Ternary alloy on the square-octagon lattice: how to share the energy among clusters

The infinite square-octagon lattice consists of the integer points (x, y) with exactly one coordinate divisible by 3, with metric R² = x² + y². Each site holds an atom X, Y or Z. An X or Y has the energy −μ, and a pair of them has V, labelled by its symmetry class and species. Z has no energy.

class | R² | example | pairs per site
1 | 1 | (1,0) to (2,0) | 1/2
2 | 2 | (1,0) to (0,1) | 1

Bound the ground-state energy per site, E₀, for (V₁_XX, V₁_YY, V₁_XY, V₂_XX, V₂_YY, V₂_XY, μ_X, μ_Y) = (5, 1, −1, 1, 2, 1, 1, 1), (4, −2, 4, 3, 1, −1, 2, 2) and (10, 9, 5, 2, 4, 4, 11, 11).

With θ and P the fractions of sites and of ordered pairs that hold those species, the energy per site is E = (1/2)V₁_XX P₁_XX + (1/2)V₁_YY P₁_YY + V₁_XY P₁_XY + V₂_XX P₂_XX + V₂_YY P₂_YY + 2V₂_XY P₂_XY − μ_X θ_X − μ_Y θ_Y. If a cluster's energy ε averages to E over its symmetry images, then E₀ ≥ min ε. Equal shares divide each coefficient by the number of such terms in the cluster. Optimized shares, from a linear program, move weight between terms that are congruent under the lattice's symmetries. Consistent marginals also allow differences of congruent products that are not in H, which average to zero too. Every bound is checked exactly on all states. The clusters need not be nested, and a site's letter also stands for its value.

sites | cluster | terms in θ_X, θ_Y, P₁_XX, P₁_YY, P₁_XY, P₂_XX, P₂_YY, P₂_XY | states up to symmetry
4 | a (1,0), b (2,0), c (0,1), d (0,2) | 4, 4, 2, 2, 4, 1, 1, 2 | 45
5 | a (0,−1), b (−1,0), c (1,0), d (2,0), e (0,1) | 5, 5, 1, 1, 2, 4, 4, 8 | 162
8 | a (1,0), b (2,0), c (0,1), d (3,1), e (0,2), f (3,2), g (1,3), k (2,3) | 8, 8, 4, 4, 8, 4, 4, 8 | 873

For (5, 1, −1, 1, 2, 1, 1, 1), take species Y where x ≡ 2 mod 3; species X for 1; otherwise species Z (4-site cell). Its moments (θ_X, θ_Y, P₁_XX, P₁_YY, P₁_XY, P₂_XX, P₂_YY, P₂_XY) are (1/4, 1/4, 0, 0, 1/4, 0, 0, 0), so E₀ ≤ −3/4. The table gives a lowest state of each cluster under equal shares, and its lower bounds. Gaps, in brackets, are relative to the ordering energy (a uniformly random configuration’s energy minus this one’s), 1/9 + 3/4 = 31/36. Consistent marginals gain nothing over optimized shares on these clusters. An entry “same” repeats the bound to its left.

sites | lowest state | equal | optimized
4 | ZXXY | −1 (29%) | −3/4
5 | ZXXYZ | −11/10 (41%) | −3/4
8 | ZZXXYYZZ | −3/4 | same

So E₀ = −3/4. On 4 sites equal shares pick ZXXY, which, averaged over the cluster's symmetries, gives ⟨aʸ⟩ = 0 but ⟨bʸ⟩ = 1/2 (aˣ is 1 if a holds X, and otherwise 0), although these are congruent.

For (4, −2, 4, 3, 1, −1, 2, 2), take species X where y ≡ 1 mod 3; species Z for 2; otherwise species Y (4-site cell). Its moments are (1/4, 1/2, 0, 1/2, 0, 0, 0, 1/4), so E₀ ≤ −5/2. Gaps, in brackets, are relative to the ordering energy, −5/9 + 5/2 = 35/18. Consistent marginals gain nothing over optimized shares on these clusters.

sites | lowest state | equal | optimized
4 | XZYY | −3 (26%) | −5/2
5 | XYYYX | −4 (77%) | −5/2
8 | ZXYYYYZX | −5/2 | same

So E₀ = −5/2. On 4 sites equal shares pick XZYY, which gives ⟨aˣ⟩ = 1/2 but ⟨bˣ⟩ = 0.

For (10, 9, 5, 2, 4, 4, 11, 11), take species Y where 3x + y ≡ 1, 5 mod 6; species Z for 3; otherwise species X (8-site cell). Its moments are (1/2, 1/4, 0, 0, 1/4, 1/2, 0, 0), so E₀ ≤ −6. Gaps, in brackets, are relative to the ordering energy, −25/6 + 6 = 11/6. Consistent marginals gain nothing over optimized shares on these clusters.

sites | lowest state | equal | optimized
4 | ZXXY | −7 (55%) | −6
5 | XXZXX | −39/5 (98%) | −6
8 | ZXYXXZXY | −6 | same

So E₀ = −6.

The linear programs for the two largest clusters took 0.07 s on 5 sites and 0.2 s on 8 sites.